A one-dimensional cluster A₃BC with contact forces

The real line holds three bosons A of mass 1, one particle B of mass 3 and a fixed centre C. H = Σpᵢ²/2mᵢ + Σgᵢⱼδ(xᵢ − xⱼ) over ten pairs (ħ = 1), where g(AA) = 0, g(AB) = 1, g(AC) = −2 and g(BC) = −2. Is A₃BC stable, and where is the bottom E of its spectrum?

Decimal bounds, including those on the margin of stability, are rounded outwards (lower ones down, upper ones up). Percentages come from the printed bounds.

A pair of reduced mass μ has the cusp exp(−κ|x|), with κ = −μg: κ(AA) = 0 × 1/2 = 0, κ(AB) = −1 × 3/4 = −3/4, κ(AC) = 2 × 1 = 2 and κ(BC) = 2 × 3 = 6. So AC is bound at −½ × 2 × 2 = −2 and BC is bound at −½ × 6 × 2 = −6.

Share each particle's kinetic energy equally among its attractive pairs (one for A, one for B), which then have reduced masses μ(AC) = 1 and μ(BC) = 3. Dropping the AB repulsion leaves E ≥ −Σμg²/2 = −12.

Barta: E is at least the least Hψ/ψ of any positive ψ. The product ψ of the ten cusps cancels every δ, and decays in each gap at the rate a = Σκ of the pairs spanning it. With vᵢ = −∂ᵢ ln ψ/mᵢ, the ten orderings up to reflection have
ordering | a | v | Hψ/ψ = −Σ½mv² | probability
AAABC | 5/4, 5/2, 15/4, 12 | −5/4, −5/4, −5/4, −11/4, 0 | −219/16 | 0.0553
AAACB | 5/4, 5/2, 15/4, 15/4 | −5/4, −5/4, −5/4, 0, 5/4 | −75/16 | 0.1769
AABAC | 5/4, 5/2, 37/4, 12 | −5/4, −5/4, −9/4, −11/4, 0 | −207/16 | 0.0224
AABCA | 5/4, 5/2, 37/4, 5/4 | −5/4, −5/4, −9/4, 0, 5/4 | −159/16 | 0.2152
AACAB | 5/4, 5/2, 13/2, 15/4 | −5/4, −5/4, 0, 11/4, 5/4 | −123/16 | 0.1021
AACBA | 5/4, 5/2, 13/2, 5/4 | −5/4, −5/4, 0, 7/4, 5/4 | −111/16 | 0.3062
ABAAC | 5/4, 13/2, 37/4, 12 | −5/4, −7/4, −11/4, −11/4, 0 | −207/16 | 0.0086
ABACA | 5/4, 13/2, 37/4, 5/4 | −5/4, −7/4, −11/4, 0, 5/4 | −159/16 | 0.0828
ACAAB | 5/4, 37/4, 13/2, 15/4 | −5/4, 0, 11/4, 11/4, 5/4 | −171/16 | 0.0276
BAAAC | 15/4, 13/2, 37/4, 12 | −5/4, −11/4, −11/4, −11/4, 0 | −219/16 | 0.0029
The least value, in AAABC and BAAAC, proves E ≥ −219/16 = −13.6875. The probabilities go as 1/Πa, and averaging with their unrounded values gives E ≤ −8.1921.

The v need not be a gradient. Squaring ∂ᵢ + mᵢvᵢ proves E ≥ −max Σ½mv² whenever the separation speeds of two neighbours, before and after their exchange, add up to at least −2g: 0 for AA, −2 for AB, 4 for AC and 4 for BC. The centre C keeps v = 0. The optimum rounds to this, with v reversed and negated in mirror images.
ordering | v | Σ½mv²
AAABC | −1.08, −1.08, −1.08, −2.12, 0 | 8.4912
AAACB | −1.45, −1.45, −1.45, 0, 1.88 | 8.45535
AABAC | −0.98, −0.98, −1.65, −2.61, 0 | 8.4502
AABCA | −1.13, −1.13, −2.04, 0, 1.39 | 8.48535
AACAB | −1.6, −1.6, 0, 2.55, 1.32 | 8.42485
AACBA | −1.4, −1.4, 0, 1.96, 1.19 | 8.43045
ABAAC | −0.82, −1.15, −2.48, −2.48, 0 | 8.47035
ABACA | −1, −1.51, −2.6, 0, 1.52 | 8.45535
ACAAB | −1.71, 0, 2.4, 2.4, 0.91 | 8.4642
BAAAC | −0.62, −2.29, −2.29, −2.29, 0 | 8.44275
In AACBA, for instance, AA has 2 × 0 = 0, AC has 1.4 + 2.6 = 4 with ACABA, CB has 1.96 + 2.04 = 4 with AABCA and BA has −0.77 − 1.23 = −2 with AACAB. Hence E ≥ −8.4912.

For an upper bound, let the rate in a gap depend freely on the two groups that it separates: a = 1.3 for A–A₂BC, 4.5 for B–A₃C, 11.2 for C–A₃B, 2.7 for A₂–ABC, 6.7 for AB–A₂C, 9 for AC–A₂B and 4.1 for BC–A₃.
ordering | probability, rounded to sum to 1 | v | Σ½mv² | contacts Σga
AAABC | 0.0590 | −1.3, −1.4, −1.4, −71/30, 0 | 11.21 | 4.1 − 22.4 = −18.3
AAACB | 0.1469 | −1.3, −1.4, −1.4, 0, 1.5 | 6.180 | −8.2 − 9 = −17.2
AABAC | 0.0269 | −1.3, −1.4, −2.1, −2.2, 0 | 10.86 | 2.7 + 9 − 22.4 = −10.7
AABCA | 0.2317 | −1.3, −1.4, −2.1, 0, 1.3 | 9.285 | 2.7 − 18 − 2.6 = −17.9
AACAB | 0.0899 | −1.3, −1.4, 0, 2.2, 1.5 | 7.620 | −5.4 − 13.4 + 4.5 = −14.3
AACBA | 0.3112 | −1.3, −1.4, 0, 1.8, 1.3 | 7.530 | −5.4 − 13.4 + 1.3 = −17.5
ABAAC | 0.0109 | −1.3, −1.8, −2.3, −2.2, 0 | 10.77 | 1.3 + 6.7 − 22.4 = −14.4
ABACA | 0.0934 | −1.3, −1.8, −2.3, 0, 1.3 | 9.195 | 1.3 + 6.7 − 18 − 2.6 = −12.6
ACAAB | 0.0270 | −1.3, 0, 2.3, 2.2, 1.5 | 9.285 | −2.6 − 18 + 4.5 = −16.1
BAAAC | 0.0031 | −1.5, −2.2, −2.3, −2.2, 0 | 10.86 | 4.5 − 22.4 = −17.9
The unrounded entries give E ≤ −8.2963, and sums of 3, 8 and 24 such functions, with identical particles told apart and then symmetrized, give −8.3091, −8.3441 and −8.3591 (3.5 s).

Against E ≤ −8.3591, relative gaps are 44% for shared kinetic energy, 64% for Barta and 1.2% for the unrounded v, whose bound is −8.4559 (30 ms). Dropping the AB repulsion lowers that to −12.000. Uncertified, the optimum's multipliers (and the trial state) give probability 0.283 (0.303) to AACBA, 0.239 (0.240) to AABCA and 0.127 (0.139) to AAACB, the trial state's three likeliest orderings, while ⟨δ⟩ is 0.67 (0.67) for AA, 0.86 (0.94) for AB, 1.44 (1.42) for AC and 5.44 (5.51) for BC.

The same bound on the fragments gives thresholds of at least −7.6208 for A + A₂BC, at least −6.8040 for A₂ + ABC, −6 for B + A₃C, −6 for BC + A₃, −4 for AB + A₂C, −2 for AC + A₂B and 0 for C + A₃B. So A₃BC is stable, by at least 0.7383, or about 8.8% of |E|.